One hole at infinite repulsion on a square

Three electrons, at most one to a site, move with the hopping T for each spin, whose one-particle matrix is also called T. For this Hamiltonian H, enclose the lowest eigenvalue E₀, and compare it with the fully polarized states, for
  (a) T = (c₁†c₂ + c₁†c₄ + c₂†c₃ + c₃†c₄ + h.c.)
  (b) T = (3c₁†c₂ + c₁†c₄ + c₂†c₃ + 3c₃†c₄ + h.c.)
  (c) T = (c₁†c₂ + 2c₁†c₄ + 2c₂†c₃ + 2c₃†c₄ + h.c.)

Bounds are rounded outwards (lower ones down, upper ones up). Percentages come from the rounded numbers as printed.

(a) Split a state by the hole's site. Each hop maps one part unitarily onto another, so by Cauchy–Schwarz the energy is at least that of one particle whose amplitudes are the parts' norms, with every hopping negative (Nagaoka). For a positive vector, the least ratio of image to vector bounds that matrix from below. The negative hoppings map (1, 1, 1, 1) to (−2, −2, −2, −2), so E₀ ≥ −2.

Among polarized electrons the hole moves with −T. Here −T already has only negative hoppings, so a polarized state is a ground state. The amplitudes (1, 1, 1, 1) go to (−2, −2, −2, −2), and ⟨H⟩ = −8/4 = −2. The bounds meet, so E₀ = −2.

(b) The negative hoppings map (1, 1, 1, 1) to (−4, −4, −4, −4), so E₀ ≥ −4.

Here −T already has only negative hoppings, so a polarized state is a ground state. The amplitudes (1, 1, 1, 1) go to (−4, −4, −4, −4), and ⟨H⟩ = −16/4 = −4. The bounds meet, so E₀ = −4.

(c) The negative hoppings map (18, 18, 23, 23) to (−64, −64, −82, −82), so E₀ ≥ −82/23 ≥ −3.5653.

Here −T already has only negative hoppings, so a polarized state is a ground state. The amplitudes (3, 3, 4, 4) go to (−11, −11, −14, −14), and ⟨H⟩ = −178/50 = −3.56.

Hence −3.5653 ≤ E₀ ≤ −3.56, a gap of 0.15% of the trial energy's depth below the spectrum's mean (at 0). Numerically (uncertified) E₀ ≈ −3.56155, so the lower bound has 71% of the slack.